A band-filling lower bound for the Hubbard model on the dimerized chain at n = 1/2

Spin-½ electrons move on an infinite one-dimensional lattice with sites A and B in each cell. Each cell's bonds, with the far end's cell offset in brackets, are of two types:
  α (strong): A–B, with t = 1
  β (weak): B–A(1), with t = 0.5
Each site has two bonds.

  H = −Σ_bonds t T_ij + Σ_sites U d_i,

with T_ij = Σ_σ (c†_iσ c_jσ + h.c.), n_i = n_i↑ + n_i↓ and d_i = n_i↑ n_i↓. Here U = 3. There are n = 1/2 electrons per site, or 1 per cell, and e is the ground-state energy per site. How well does Pauli's principle for the Hubbard operators bound e?

Bounds are rounded outwards (lower ones down, upper ones up). Gaps and percentages come from the printed numbers.

All sites are equivalent, so a ground state averaged over lattice symmetries and spin rotations has ⟨n_iσ⟩ = 1/4. Split c_σ into ξ_σ = c_σ(1 − n_−σ) and η_σ = c_σ n_−σ. Their mean anticommutators are 3/4 and 1/4, with no cross term. On a site Σ_σ η†η = 2d and ξ†η = 0, so for any μ and λ, H − μN is a quadratic form in (ξ, η). Each level ε of the hopping matrix gives it the block [[ε − μ, ε − λ], [ε − λ, ε − μ + 1.5]]. Since 0 ≤ A†A ≤ {A, A†} for any sum A of these operators, the matching block of occupations lies between 0 and diag(3/4, 1/4). Its least energy f is the sum of the negative eigenvalues of that diagonal matrix times the form's block. They solve E² − τE + D = 0, with τ the product's trace and D its determinant. With both spins,
  e ≥ 0.5μ + 2 avg f(ε),
where avg is the mean over the levels.

At wave number k the levels solve ε² − 1.25 − cos k = 0. Let w sum the products of t over the walks of j steps from A to each site. By j:
    1: 1 on B; 0.5 on B(−1). Σw² = 1.25.
    2: 1.25 on A; 0.5 on A(−1), A(1). Σw² = 2.0625.
    3: 1.5 on B; 1.125 on B(−1); 0.5 on B(1); 0.25 on B(−2). Σw² = 3.828125.
    4: 2.0625 on A; 1.25 on A(−1), A(1); 0.25 on A(−2), A(2). Σw² = 1921/256.
    5: 2.6875 on B; 2.28125 on B(−1); 1.375 on B(1); 0.875 on B(−2); 0.25 on B(2); 0.125 on B(−3). Σw² ≈ 15.161.
The moment M_j = avg ε^j is (−1)^j w at the start, and M_2j = Σw². So M_2 = 1.25, M_4 = 2.0625, M_6 = 3.828125 and M_8 = 1921/256, and odd ones vanish. Numbers marked ≈ are rounded from exact fractions, which the later steps use.

A site's |t| add up to 1.5, so x = ε/1.5 lies in [−1, 1], and any polynomial p(x) ≤ f there gives a bound. It suffices that p ≤ 0, p ≤ τ and p² − τp + D ≥ 0, which exact root isolation confirms. The mean of x^j is M_j/1.5^j.
  μ = −1.5, λ = −1.5: τ = ε + 1.875, D = 0.28125ε + 0.421875, p = −0.001, and −0.75 + 2(−0.001) gives e ≥ −0.7520.
  μ = −1, λ = −1.3: τ = ε + 1.375, D = 0.16875ε + 0.151875, p = −0.218x⁴ + 0.245x³ + 0.025x² − 0.053x − 0.011, and −0.5 + 2(−0.011 + 0.025 × 5/9 − 0.218 × 11/27) gives e ≥ −0.6719.
  μ = −0.9, λ = −1.3: τ = ε + 1.275, D = 0.13125ε + 0.088125, p = 0.295x⁶ − 0.058x⁵ − 0.643x⁴ + 0.344x³ + 0.133x² − 0.056x − 0.016, and −0.45 + 2(−0.016 + 0.133 × 5/9 − 0.643 × 11/27 + 0.295 × 245/729) gives e ≥ −0.6599.
For the last, with each entry rounded from its exact value:
ε | τ | D | roots | f | p
−1.5 | −0.225 | −0.109 | −0.461, 0.236 | −0.461 | −0.461
−1.125 | 0.150 | −0.060 | −0.180, 0.330 | −0.180 | −0.181
−0.75 | 0.525 | −0.010 | −0.019, 0.544 | −0.019 | −0.032
−0.375 | 0.900 | 0.039 | 0.046, 0.854 | 0 | −0.001
0 | 1.275 | 0.088 | 0.073, 1.202 | 0 | −0.016
0.375 | 1.650 | 0.137 | 0.088, 1.562 | 0 | −0.019
0.75 | 2.025 | 0.187 | 0.097, 1.928 | 0 | −0.005
1.125 | 2.400 | 0.236 | 0.103, 2.297 | 0 | −0.003
1.5 | 2.775 | 0.285 | 0.107, 2.668 | 0 | −0.001

Upper bounds come from trial states. Uncorrelated sites, filled at random so as to minimize just the on-site terms, have energy 0. A Hartree–Fock state in a doubled cell (local spins up to 0.22, hardly any net spin) gives e ≤ −0.5585. Matrix-product states of bond dimension 16 and 40 give e ≤ −0.5868 and −0.5874. A gap is the distance from a lower bound to −0.5874, relative to the energy 0.5874 gained over the uncorrelated sites.

Higher degrees use longer walks:
highest degree allowed | μ | λ | lower bound | gap | seconds
2 | −1.5 | −1.5 | −0.7520 | 28% | 0.2
4 | −1 | −1.3 | −0.6719 | 14% | 0.1
6 | −0.9 | −1.3 | −0.6599 | 12% | 0.2
8 | −0.97 | −1.27 | −0.6522 | 11% | 0.2
12 | −0.92 | −1.25 | −0.6491 | 11% | 0.3
16 | −0.94 | −1.24 | −0.6484 | 10% | 0.4
24 | −0.94 | −1.24 | −0.6475 | 10% | 0.5

Bounding the two parts of H separately gives −0.6859 for the free band (at degree 24) and 0 for the on-site term, a gap of 17%. The table's last row closes 39% of that. With λ = μ, so that no multiple of ξ†η = 0 is added to H − μ Σ c†c, degree 24 gives −0.6647 in place of −0.6475.

Anderson's bound instead spreads one cell of H − μN over equivalent terms of an operator h on the sites A0 B0 A1 B1 A2 B2, numbered from 1, and takes its lowest level over all particle numbers. Sites are named by position, so B1 is site B of cell 1. The best weights, at μ = −0.57, round to
  h = −0.36(T_12 + T_56)/2 − 0.64 T_34 − 0.5(T_23 + T_45)/2 + 0.24(d_1 + d_6)/2 + 1.82(d_2 + d_5)/2 + 3.94(d_3 + d_4)/2 + 0.14(n_1 + n_6)/2 + 0.29(n_2 + n_5)/2 + 0.71(n_3 + n_4)/2.
With 0, 1, 2, … electrons the lowest levels are about 0.00, −0.41, −0.59, −0.643, −0.636, −0.53, −0.32, 0.10, 0.67, 1.75, 2.91, 5.28, 8.28. The proved minimum gives e ≥ [−0.6427 − 0.57]/2 ≥ −0.6064.
Below, n varies, and new upper bounds are from mean-field states.
n | separate parts | degree 24 | cluster | upper bound
1/4 | −0.3674 | −0.3649 | −0.3585 | −0.3421
1/2 | −0.6859 | −0.6475 | −0.6064 | −0.5874
3/4 | −0.9187 | −0.7432 | −0.6565 | −0.5281
1 | −1.0636 | −0.5686 | −0.5457 | −0.3983
The cluster beats the degree-24 bound in every row.

Result: −0.6064 ≤ e ≤ −0.5874, a gap of 3.2%. The lower bound comes from the cluster, as worked above. The best mean-field energy found, −0.5585, is too high by 0.0289 to 0.0479.